Stretching zero-point energy of dimethylphosphine

Consider the 9 bonds of dimethylphosphine (SMILES CPC), leaving out all other motion: 1 and 2 are C–P (1.868 Å, a = 1.54 Å⁻¹); 3 and 4 are C–H (1.102 Å, a = 1.93 Å⁻¹); 5 and 6 are C–H (1.101 Å, a = 1.93 Å⁻¹); 7 and 8 are C–H (1.102 Å, a = 1.96 Å⁻¹); 9 is P–H (1.432 Å, a = 1.65 Å⁻¹). With Δrᵢ a bond's extension and aᵢ its Morse parameter, let xᵢ = aᵢΔrᵢ ∈ ℝ, pᵢ = −i∂/∂xᵢ and yᵢ = 1 − exp(−xᵢ). Wilson's kinetic matrix and B3LYP/def2-SVP force constants, rounded and without couplings under 0.4%, give symmetric matrices g and f. In cm⁻¹, H = p·gp + y·fy, with

p·gp = 4.62(p₁² + p₂²) + 67.5(p₃² + p₄² + p₅² + p₆²) + 69.7(p₇² + p₈²) + 47p₉² − 0.46p₁p₂ − 2.7(p₁p₃ + p₂p₄) − 2.8(p₁p₅ + p₂p₆) − 3.4(p₁p₇ + p₂p₈ + p₃p₇ + p₄p₈ + p₅p₇ + p₆p₈) − 0.33(p₁p₉ + p₂p₉) − 3.1(p₃p₅ + p₄p₆),
y·fy = 30300(y₁² + y₂²) + 35800(y₃² + y₄²) + 35900(y₅² + y₆²) + 34500(y₇² + y₈²) + 29400y₉² + 590y₁y₂ + 680(y₁y₃ + y₂y₄) + 620(y₁y₅ + y₂y₆) + 670(y₁y₇ + y₂y₈) + 410(y₁y₈ + y₂y₇) + 440(y₁y₉ + y₂y₉).

Bound its lowest eigenvalue E. All claims are about this model, not about experiment.

Bounds, including any figure marked "at least", are rounded outwards (lower ones down, upper ones up); within lower bounds, ε and d·η/2 are rounded up, and the bonds' energies down. The percentages below come from the printed numbers.

Uncoupled, each bond would be a Morse oscillator with energy √(gᵢᵢfᵢᵢ) − gᵢᵢ/4, in all 2·372.992 + 2·1537.635 + 2·1539.804 + 2·1533.268 + 1163.750 = 11131.148. Since |2gᵢⱼpᵢpⱼ| ≤ ε(gᵢᵢpᵢ² + gⱼⱼpⱼ²) for ε = |gᵢⱼ|/√(gᵢᵢgⱼⱼ), and likewise for f, paying for the cross terms leaves the shares (0.686, 0.686, 0.875, 0.875, 0.872, 0.872, 0.855, 0.855, 0.976) of the gᵢᵢ and (0.943, 0.943, 0.989, 0.989, 0.99, 0.99, 0.982, 0.982, 0.984) of the fᵢᵢ. So E ≥ 2·300.13 + 2·1431.32 + 2·1431.64 + 2·1406 + 1140.51 = 10278.69, and with one quantum in bond 1 the next level is at least 10874.2.

Completing a square with any vector field F(x) gives p·gp ≥ div F − F·g⁻¹F. Take F = N(y − η) for a matrix N with diagonal d, so that div F = Σdᵢ(1 − yᵢ), and put η = f⁻¹d/2. What remains is a quadratic form, and

E ≥ tr N − d·η/2 whenever f − Nᵀg⁻¹N ⪰ 0.

For N = diag(280.3, 280.3, 1484.1, 1484.1, 1484.6, 1484.6, 1472.4, 1472.4, 1170.4) that matrix has the pivots 12900, 12800, 2710, 2710, 2200, 2200, 371, 191, 4.01, and E ≥ 10613.2 − 105.33. The choice N = √(gf) makes the matrix vanish. Its trace is half the sum of the harmonic frequencies 724.2, 754.6, 2350.9, 3031.2, 3032.1, 3143.5, 3143.6, 3147.3, 3147.3, which before their rounding is at least 11237.389. It has d = (370.59, 370.59, 1554.05, 1554.05, 1556.21, 1556.21, 1550.11, 1550.11, 1175.48) and η = (0.00506, 0.00506, 0.0217, 0.0217, 0.0216, 0.0216, 0.0224, 0.0224, 0.0199), whose unrounded values give d·η/2 ≤ 115.598.

From above, take the product of exp(−bᵢ(1 − mᵢ)xᵢ + bᵢyᵢ), with b = (80.98, 80.98, 23.03, 23.03, 23.06, 23.06, 22.25, 22.25, 25.01) and means ⟨y⟩ = m = (0.00512, 0.00512, 0.0217, 0.0217, 0.0216, 0.0216, 0.0224, 0.0224, 0.0199). Its energy is 5508.06 (kinetic) + 5508.09 (variances) + 115.71 (m·fm). Ritz's method multiplies it by polynomials in y. Each distance below is to the best opposite bound, 11121.791 or 11121.828, relative to the anharmonic correction 115.598.

method | bound | distance | time
N diagonal | ≥ 10507.87 | 531% | 50 ms
N on bonds that meet (39 entries) | ≥ 11113.3 | 7.4% | 60 ms
N full (81 entries) | ≥ 11121.791 | 0.032% | 60 ms
degree 0 (1 function) | ≤ 11131.9 | 8.7% | 60 ms
degree 2 (55 functions) | ≤ 11122.04 | 0.22% | 70 ms
degree 4 (715 functions) | ≤ 11121.830 | 0.034% | 100 ms
degree 6 (5005 functions) | ≤ 11121.828 | 0.032% | 600 ms

Temple's inequality cannot start, since 10874.2 is 248 below the trial energy. So 11121.791 ≤ E ≤ 11121.828 for dimethylphosphine, and the uncoupled value is too high by at least 9.3.

Forcing some entries of N to zero, and maximizing its trace again, shows what the 5 kinds of pair with the largest |NᵢⱼNⱼᵢ| are worth; the loss is the fall in the lower bound. Couplings are relative to the geometric mean of the diagonal, and the correlation of the y's is the Ritz state's.

pairs | bonds | in g | in f | correlation | loss
(1,7) (2,8) | C–P, C–H | −0.095 | 0.010 | −0.042 | 130
(5,7) (6,8) | C–H, C–H | −0.025 | 0 | −0.012 | 76
(3,7) (4,8) | C–H, C–H | −0.025 | 0 | −0.012 | 76
(3,5) (4,6) | C–H, C–H | −0.023 | 0 | −0.011 | 71
(1,5) (2,6) | C–P, C–H | −0.079 | 0.009 | −0.036 | 110

For other masses, recalculate the full N, and the Ritz value at degree 6 with b and m adapted to the new g. A deuteron on bond 3 makes g₃₃ = 36.37 and 10715.065 ≤ E ≤ 10715.105. A deuteron on bond 5 makes g₅₅ = 36.37 and 10714.442 ≤ E ≤ 10714.482. A deuteron on bond 7 makes g₇₇ = 37.6 and 10716.593 ≤ E ≤ 10716.634. A deuteron on bond 9 makes g₉₉ = 24.25 and 10796.277 ≤ E ≤ 10796.314. In this model deuterium therefore prefers bond 5 (C–H), by at least 0.58 cm⁻¹.

Gaps and ratios use the printed bounds unless stated. Intermediate decimals and uncertified values are each rounded from full precision. The final lower bound is that of the full N, kept to eight decimals.